Ground-state bootstrap of a chain of quartic oscillators

On the whole of ℝ⁴, with ħ = 1, H = ½(p_x² + p_y² + p_z² + p_w²) + V and
  V = 0.5(x⁴ + y⁴ + z⁴ + w⁴) + 3[(x − y)² + (y − z)² + (z − w)²].
Bound the ground energy E₀ on both sides.

Bounds, including derived ones, are rounded outwards (lower ones down, upper ones up). Widths, growth factors and percentages come from the printed numbers, and keep two significant digits.

Expanded, V = 0.5x⁴ + 0.5y⁴ + 0.5z⁴ + 0.5w⁴ + 3x² − 6xy + 6y² − 6yz + 6z² − 6zw + 3w². The ground state is invariant under (x, y, z, w) → (−x, −y, −z, −w) and (x, y, z, w) → (w, z, y, x). The partial derivatives of V are
  V_x = 2x³ + 6x − 6y
  V_y = 2y³ − 6x + 12y − 6z
  V_z = 2z³ − 6y + 12z − 6w
  V_w = 2w³ − 6z + 6w
Stationarity, ⟨[H, O]⟩ = 0, gives
  O = xp_x: ⟨p_x²⟩ = 2⟨x⁴⟩ + 6⟨x²⟩ − 6⟨xy⟩
  O = yp_y: ⟨p_y²⟩ = 2⟨y⁴⟩ − 6⟨xy⟩ + 12⟨y²⟩ − 6⟨yz⟩
  O = xp_y − yp_x: −2⟨x³y⟩ + 2⟨xy³⟩ − 6⟨x²⟩ + 6⟨xy⟩ − 6⟨xz⟩ + 6⟨y²⟩ = 0
  O = xp_z − zp_x: −2⟨x³z⟩ + 2⟨xz³⟩ − 6⟨xy⟩ + 6⟨xz⟩ − 6⟨xw⟩ + 6⟨yz⟩ = 0
  O = yp_w − wp_y: −2⟨y³w⟩ + 2⟨yw³⟩ + 6⟨xw⟩ − 6⟨yz⟩ − 6⟨yw⟩ + 6⟨zw⟩ = 0
  O = zp_w − wp_z: −2⟨z³w⟩ + 2⟨zw³⟩ + 6⟨yw⟩ − 6⟨z²⟩ − 6⟨zw⟩ + 6⟨w²⟩ = 0
So E₀ = ⟨ε⟩, with ε = 1.5x⁴ + 1.5y⁴ + 1.5z⁴ + 1.5w⁴ + 6x² − 12xy + 12y² − 12yz + 12z² − 12zw + 6w².

Every state has ⟨O†O⟩ ≥ 0, and the ground state also has ⟨O†[H, O]⟩ ≥ 0, as O cannot lower its energy. For O = ∂_x + W, with a polynomial W, these are ⟨P⟩ ≥ 0 and ⟨N⟩ ≥ 0, where
  P = xV_x + W² − W_x, N = ½V_xx − 2WV_x + 0.5|∇W|², and likewise in the other variables.

From below:
  O = ∂_x + 2.29x − 1.15y − 0.243z − 0.122w: P₁ = 2x⁴ + 11.2441x² − 11.267xy − 1.11294xz − 0.55876xw + 1.3225y² + 0.5589yz + 0.2806yw + 0.059049z² + 0.059292zw + 0.014884w² − 2.29
  O = ∂_y − 1.15x + 3.18y − 1.03z − 0.243w: P₂ = 2y⁴ + 1.3225x² − 13.314xy + 2.369xz + 0.5589xw + 22.1124y² − 12.5508yz − 1.54548yw + 1.0609z² + 0.50058zw + 0.059049w² − 3.18
  O = ∂_z − 0.243x − 1.03y + 3.18z − 1.15w: P₃ = 2z⁴ + 0.059049x² + 0.50058xy − 1.54548xz + 0.5589xw + 1.0609y² − 12.5508yz + 2.369yw + 22.1124z² − 13.314zw + 1.3225w² − 3.18
  O = ∂_w − 0.122x − 0.243y − 1.15z + 2.29w: P₄ = 2w⁴ + 0.014884x² + 0.059292xy + 0.2806xz − 0.55876xw + 0.059049y² + 0.5589yz − 1.11294yw + 1.3225z² − 11.267zw + 11.2441w² − 2.29
  ε − 0.5P₁ − 0.5P₂ − 0.5P₃ − 0.5P₄ = 0.5x⁴ + 0.5y⁴ + 0.5z⁴ + 0.5w⁴ − 0.3202665x² + 0.010564xy + 0.00441xz − 0.00014xw − 0.2774245y² − 0.0081yz + 0.00441yw − 0.2774245z² + 0.010564zw − 0.3202665w² + 5.47
This is 5.27 plus a sum of squares, whose exact Gram matrix has size 11.
Hence E₀ ≥ 5.27.

From above:
  O = ∂_x + 3.04x − 0.178y + 0.109z + 0.062w: N₅ = −12.16x⁴ + 0.712x³y − 0.436x³z − 0.248x³w − 33.48x² + 38.616xy − 1.308xz − 0.744xw − 2.136y² + 1.308yz + 0.744yw + 7.6445045
  O = ∂_y − 0.178x + 3.86y − 0.172z + 0.109w: N₆ = 0.712xy³ − 15.44y⁴ + 0.688y³z − 0.436y³w − 2.136x² + 50.592xy − 4.2xz + 1.308xw − 89.64y² + 50.448yz − 2.616yw − 2.064z² + 1.308zw + 13.4863745
  O = ∂_z + 0.109x − 0.172y + 3.86z − 0.178w: N₇ = −0.436xz³ + 0.688yz³ − 15.44z⁴ + 0.712z³w + 1.308xy − 2.616xz + 1.308xw − 2.064y² + 50.448yz − 4.2yw − 89.64z² + 50.592zw − 2.136w² + 13.4863745
  O = ∂_w + 0.062x + 0.109y − 0.178z + 3.04w: N₈ = −0.248xw³ − 0.436yw³ + 0.712zw³ − 12.16w⁴ + 0.744xz − 0.744xw + 1.308yz − 1.308yw − 2.136z² + 38.616zw − 33.48w² + 7.6445045
  −ε − 0.18N₅ − 0.14N₆ − 0.14N₇ − 0.18N₈ = 0.6888x⁴ − 0.12816x³y + 0.07848x³z + 0.04464x³w − 0.09968xy³ + 0.06104xz³ + 0.04464xw³ + 0.6616y⁴ − 0.09632y³z + 0.06104y³w − 0.09632yz³ + 0.07848yw³ + 0.6616z⁴ − 0.09968z³w − 0.12816zw³ + 0.6888w⁴ + 0.32544x² − 2.21688xy + 1.05576xz − 0.0984xw + 1.22304y² − 2.59632yz + 1.05576yw + 1.22304z² − 2.21688zw + 0.32544w² − 6.52820648
This is −6.98 plus a sum of squares, whose exact Gram blocks have sizes 11 and 4.
Hence E₀ ≤ 6.98.

Give weight 1 to x, y, z and w and weight 2 to each momentum. Both conditions, for all O up to a total weight, and stationarity, for products of two such O, form a semidefinite program in the moments. Its least and greatest ⟨H⟩ bound E₀, and its duals are checked exactly. The width between the bounds is relative to the zero-point energy, E₀ − min V ≈ 5.54.

constraints | free moments | lower | upper | width | seconds
⟨V⟩ with position moments only | 25 | 0 | none | — | 0.04
weight 2, without ⟨O†[H, O]⟩ ≥ 0 | 23 | 5.29 | none | — | 0.04
weight 2 (19 operators) | 23 | 5.29 | 5.96 | 0.12 | 0.06
weight 3 (55 operators) | 79 | 5.53771 | 5.550 | 0.0022 | 0.7
weight 4 (140 operators) | 209 | 5.5383703 | 5.538408 | 6.8×10⁻⁶ | 12

Trial states give E₀ ≤ 6.087 (Hartree product) and E₀ ≤ 5.5383732 (15 oscillator states a variable). The bootstrap's upper bound passes the first at weight 2.

With constraints left out at weight 3, each bound's distance from the opposite end of the best interval, [5.5383703, 5.5383732], grows by the factor in brackets:

restriction | lower | upper
no O above weight 2 mixes variables | 5.5321 (×9.5) | 5.568 (×2.5)
no O above weight 2 mixes three variables | 5.53767 (×1.1) | 5.550 (×1.0)
⟨O†[H, O]⟩ ≥ 0 only to weight 2, stationarity kept | 5.29 (×370) | 5.96 (×36)
no O of weight 3 acts on x or w | 5.41 (×190) | 5.72 (×16)
no O of weight 3 acts on y or z | 5.454 (×130) | 5.624 (×7.4)

The same constraints bound other means. The further columns are uncertified.

mean of | certified at weight 3 | a loose optimum at weight 2, without ⟨O†[H, O]⟩ ≥ 0 | Hartree product state
x² | [0.2440, 0.2486] | 0.31 | 0.19
y² | [0.2056, 0.2095] | 0.27 | 0.14
xy | [0.0944, 0.0984] | 0.15 | 0 within 10⁻⁴
yw | [0.0522, 0.0561] | 0.10 | 0 within 10⁻⁴
x⁴ | [0.1735, 0.1799] | 0.097 | 0.10
p_x² | [1.2507, 1.2565] | 1.14 | 1.33

The covariance of x and y is in [0.0944, 0.0984], so they are correlated. O = x + y + z + w − 0.03x³ − 0.08x²y − 0.05x²z − 0.05yw² − 0.08zw² − 0.03w³ has zero mean, ⟨O[H, O]⟩ ≤ 1.8615 and ⟨O²⟩ ≥ 1.5969, so E₁ − E₀ ≤ 1.166 (diagonalization gives 1.129). A Gaussian with variances 0.19, 0.14, 0.14 and 0.19 gives E₀ ≤ 6.089, above the best upper bound by 9.9% of the zero-point energy.